Moment hierarchy for the transverse-field Ising ferromagnet on an eight-coordinated tetragonal net, J = (−1, −0.8), h = 5

Spins 1/2 with Pauli matrices X, Y, Z sit on an infinite eight-coordinated tetragonal net. Its 3D cell has two sites (A1, A2), and A1(1,0,0) is A1 shifted by (1,0,0) cells. Each cell's eight bonds form two symmetry classes:
class 1, J₁ = −1: A1–A1(1,0,0), A1–A1(0,1,0), A2–A2(1,0,0), A2–A2(0,1,0) (making sheets)
class 2, J₂ = −0.8: A1–A2, A1–A2(0,2,0), A1–A2(1,1,−1), A1–A2(−1,1,−1) (making separate nets)
H = Σ J ZᵢZⱼ − h Σ Xᵢ counts each bond once, with h = 5. Bound the ground-state energy per site, e.

Bounds and proved ranges are rounded outwards (lower ends down, upper ends up). Gaps and percentages come from the printed numbers.

Let z₁, z₂ be the means of ⟨ZZ⟩ over each class and x that of ⟨X⟩ over the sites. Then e = −2z₁ − 1.6 z₂ − 5x. Squares give a first bound. Products are symmetrized, so that anticommuting strings cancel, and a string outside H is bounded by ±1.
Call A1 site 0 and A1(1,0,0), A1(−1,0,0), A1(0,1,0), A1(0,−1,0), A2, A2(0,2,0), A2(1,1,−1), A2(−1,1,−1) sites 1 to 8, with T₁ = Z₀Z₁+Z₀Z₂+Z₀Z₃+Z₀Z₄, T₂ = Z₀Z₅+Z₀Z₆+Z₀Z₇+Z₀Z₈ and T₃ = X₀. For V = −1.23 + 0.1 T₁ + 0.08 T₂ + T₃,
  0 ≤ V² = 1.5129 − 0.246 T₁ − 0.1968 T₂ − 2.46 T₃ + 0.01 T₁² + 0.016 T₁T₂ + 0.2 T₁T₃ + 0.0064 T₂² + 0.16 T₂T₃ + T₃².
On average T₁ = 4z₁, T₂ = 4z₂, T₃ = x, T₁² ≤ 16, T₁T₂ ≤ 16, T₁T₃ = 0, T₂² ≤ 16, T₂T₃ = 0 and T₃² = 1, so −0.984 z₁ − 0.7872 z₂ − 2.46 x ≥ −3.0313.
Multiplying by 2.033 gives e ≥ −6.16264 + R, with the remainder R = 0.00048 z₁ + 0.00038 z₂ + 0.00118 x (rounded away from zero). Since z₁ ≥ −1, z₂ ≥ −1 and x ≥ −1, R ≥ −0.00204. So e ≥ −6.1647.

Any state bounds e from above. These repeat a unit along the given cell vectors, perhaps with commuting or disjoint gates on top, so that interval arithmetic can evaluate them on the infinite lattice.
optimized unit | repeated by | e ≤
two unentangled spins | (1,0,0) (0,1,0) (0,0,1) | −5.3361
two spins with 8 commuting gates exp(−iθSᶻSᶻ), one a bond, in local axes | (1,0,0) (0,1,0) (0,0,1) | −5.3668
one 16-site cluster | (2,−2,0) (1,1,1) (1,1,−1) | −5.3521
one 16-site cluster joined by three 4-site and two 2-site gates | (2,0,0) (0,2,1) (0,2,−1) | −5.3604

The matrix ⟨P†Q⟩ over any list of operators is positive semidefinite in every state. A ground state averaged over symmetries keeps its energy, so entries can be equated under translations and 16 point operations, and many vanish or coincide by spin symmetries and time reversal. Optimizing over the remaining entries, or moments, is a semidefinite program, whose dual certificate is verified in interval arithmetic. The list is centred on A1, with 1 included, and reach is the sum of an operator's sites' distances from the centre, in bonds. For example, with A1, A1(1,0,0), A2, A1(−1,0,0) as sites 0 to 3, the matrix's real part includes
P \ Q | Z₀ | Z₁ | Z₂ | Z₃ | iY₀
Z₀ | 1 | z₁ | z₂ | z₁ | x
Z₁ | z₁ | 1 | ⟨Z₁Z₂⟩ | ⟨Z₁Z₃⟩ | 0
Z₂ | z₂ | ⟨Z₁Z₂⟩ | 1 | ⟨Z₁Z₂⟩ | 0
Z₃ | z₁ | ⟨Z₁Z₃⟩ | ⟨Z₁Z₂⟩ | 1 | 0
iY₀ | x | 0 | 0 | 0 | 1

rung | operators added (how many) | moments | e ≥ | relative gap to −5.3668 | uncertified z₁, z₂, x | seconds
1 | X, Y, Z to reach 1 (27); H's own bond strings to reach 1 (8) | 35 | −5.5280 | 3.0% | 0.49, 0.48, 0.75 | <0.1
2 | X, Y, Z to reach 3 (333); H's own bond strings to reach 3 (64) | 635 | −5.4081 | 0.77% | 0.50, 0.49, 0.72 | 1
3 | other Pauli strings on bonds to reach 1 (64) | 1278 | −5.3852 | 0.34% | 0.49, 0.48, 0.73 | 2
4 | H's own bond strings to reach 5 (248) | 2146 | −5.3852 | 0.34% | 0.49, 0.48, 0.73 | 10
Here and below, a list inherits the bound of any list that it contains, where that is higher than its own solve gave.

Starting from rung 3's −5.3852, each group of operators is either dropped or extended by one shell:
operators | e ≥ if dropped | next reach (how many) | moments | e ≥ if extended
X, Y, Z | −5.4908 | not run | – | –
H's own bond strings | −5.3852 | 5 (248) | 2146 | −5.3852
other Pauli strings on bonds | −5.4081 | not run | – | –
Dropping X, Y, Z costs most, 0.1056 or 574% of that rung's gap.

Rung 3 raises the −6.1647 worked out above to −5.3852, with a separate certificate that isn't printed. So −5.3852 ≤ e ≤ −5.3668, which is 0.0307 to 0.0491 below the unentangled state's −5.3361. Quantum Monte Carlo on 1200 sites at temperature 1/10 gives an uncertified −5.3756 ± 0.0015. Minimizing and maximizing a mean under rung 3 and e ≤ −5.3668 bounds it too.
symmetry-averaged mean | rung 4, uncertified | best trial state | proved range
z₁ | 0.489 | 0.494 | 0.379 to 0.589
z₂ | 0.482 | 0.489 | 0.369 to 0.584
x | 0.727 | 0.719 | 0.651 to 0.803
ZZ on A1–A2(0,1,0) (2 steps) | 0.470 | not run | 0.345 to 0.580
ZZ on A1–A1(1,1,0) (2 steps) | 0.465 | not run | 0.341 to 0.574
ZZ on A1–A2(0,0,−1) (3 steps) | 0.461 | not run | 0.334 to 0.573
ZZ on A1–A1(1,0,1) (3 steps) | 0.458 | not run | not run
ZZ on A1–A1(0,0,1) (4 steps) | 0.458 | not run | not run

At other values of h, rung 3 and a state with commuting gates, its repeating unit and angles chosen afresh for each row, give these bounds, beside the rung's uncertified means:
h | e ≥ | e ≤ | relative gap | z₁ | z₂ | x | ZZ on A1–A2(0,1,0)
2 | −3.8802 | −3.8785 | 0.044% | 0.92 | 0.92 | 0.28 | 0.92
3 | −4.2340 | −4.2289 | 0.12% | 0.82 | 0.82 | 0.43 | 0.82
4 | −4.7345 | −4.7236 | 0.23% | 0.68 | 0.67 | 0.58 | 0.67
6 | −6.1891 | −6.1647 | 0.40% | 0.26 | 0.24 | 0.88 | 0.22
7 | −7.1292 | −7.1145 | 0.21% | 0.09 | 0.08 | 0.97 | 0.04
9 | −9.0952 | −9.0898 | 0.059% | 0.06 | 0.05 | 0.99 | 0.02